Ring puckering of 2-cyclopentenone

Let x measure the puckering of the five-membered ring in 2-cyclopentenone (SMILES O=C1C=CCC1), as mass-weighted distance from planarity along a relaxed path, in units of 1.6 √u Å. In cm⁻¹, on the whole line,

H = −6.59 d²/dx² + V, V = 255.9x² + 123.4x⁴.

V was fitted to MP2/def2-TZVP energies for |x| ≤ 1.3 (rms error 1 cm⁻¹); the rounded numbers define H. Bound the lowest even and odd levels, E₀ and E₁, and their difference δ. All claims are about this model, not about experiment.

Bounds, including derived ones and any figure marked "at most", are rounded outwards (lower ones down, upper ones up). Widths, ratios and the percentage come from the printed numbers.

V has a single minimum, at x = 0, with harmonic quantum 82.13. A tangent to V as a function of x² is an oscillator that lies under it:

V ≈ −0.79 + 275.644x² + 123.4(x² − 0.08)².

Dropping the last term gives E₀ ≥ 41.83, from −0.790 + √(6.59·275.644). That falls short of the best upper bound below by 3.2% of the zero-point energy, 43.20. The tangent at x² = 0.2 gives E₁ ≥ 129.61, from −4.936 + 3√(6.59·305.26).

Bazley and Fox keep part of what was dropped: R² ≥ RPR for any projector P. For that take

V = −48.97746 + 411.384x² + 123.4(x² − 0.63)².

Its oscillator has states |n⟩ at −48.97746 + 52.0675(2n + 1), and R = x² − 0.63 has ⟨n|R|n⟩ = 0.06328(2n + 1) − 0.63 and ⟨n + 2|R|n⟩ = 0.06328√((n + 1)(n + 2)). The rest of V is 123.4R². With P on the first N states of a given parity, only finitely many levels move. For N = 1, R|0⟩ = −0.5667|0⟩ + 0.0895|2⟩, so the even block is

[42.722, −6.259; −6.259, 212.348],

with lowest eigenvalue at least 42.49; the first unmoved even level is 419.6. The smaller of the two bounds E₀, and is already above the tangent bound. Upper ends in the table are Ritz values in the same N + 1 states.

N | E₀ | E₁ | δ | width/final δ | time
1 | [42.49, 43.21] | [130.7, 133.4] | [87.4, 91.0] | 0.040 | 6 ms
2 | [43.179, 43.197] | [133.274, 133.312] | [90.077, 90.133] | 0.00062 | 7 ms
3 | [43.19583, 43.19627] | [133.3071, 133.3110] | [90.1108, 90.1152] | 4.9×10⁻⁵ | 6 ms
4 | [43.196239, 43.196252] | [133.310742, 133.310762] | [90.114490, 90.114523] | 3.7×10⁻⁷ | 9 ms
5 | [43.1962498, 43.1962510] | [133.310751, 133.310762] | [90.114500, 90.114513] | 1.4×10⁻⁷ | 7 ms

The two brackets separate at N = 1. At N = 2 the lower bound on E₀ is off by at most 0.018 and the upper one by at most 0.00076. The last row also gives E₂ in [230.21131, 230.21138] and E₃ in [332.82181, 332.82255]. So the fundamental of 2-cyclopentenone is 1.097 times the harmonic one, and the next spacing, in [96.900548, 96.900629], is provably larger than δ.

With the same V and other masses, and R chosen afresh for each:

change | kinetic coefficient | N | E₀ | δ | lower end/90.114500
D for H throughout | 4.62 | 5 | [35.9014, 35.9015] | [74.498, 74.499] | 0.827
T for H throughout | 3.62 | 5 | [31.6367, 31.6368] | [65.428, 65.429] | 0.726

Gaps and ratios use the printed bounds unless stated. Intermediate decimals and uncertified values are each rounded from full precision. The final bounds are the row N = 5, and the worked block is the row N = 1.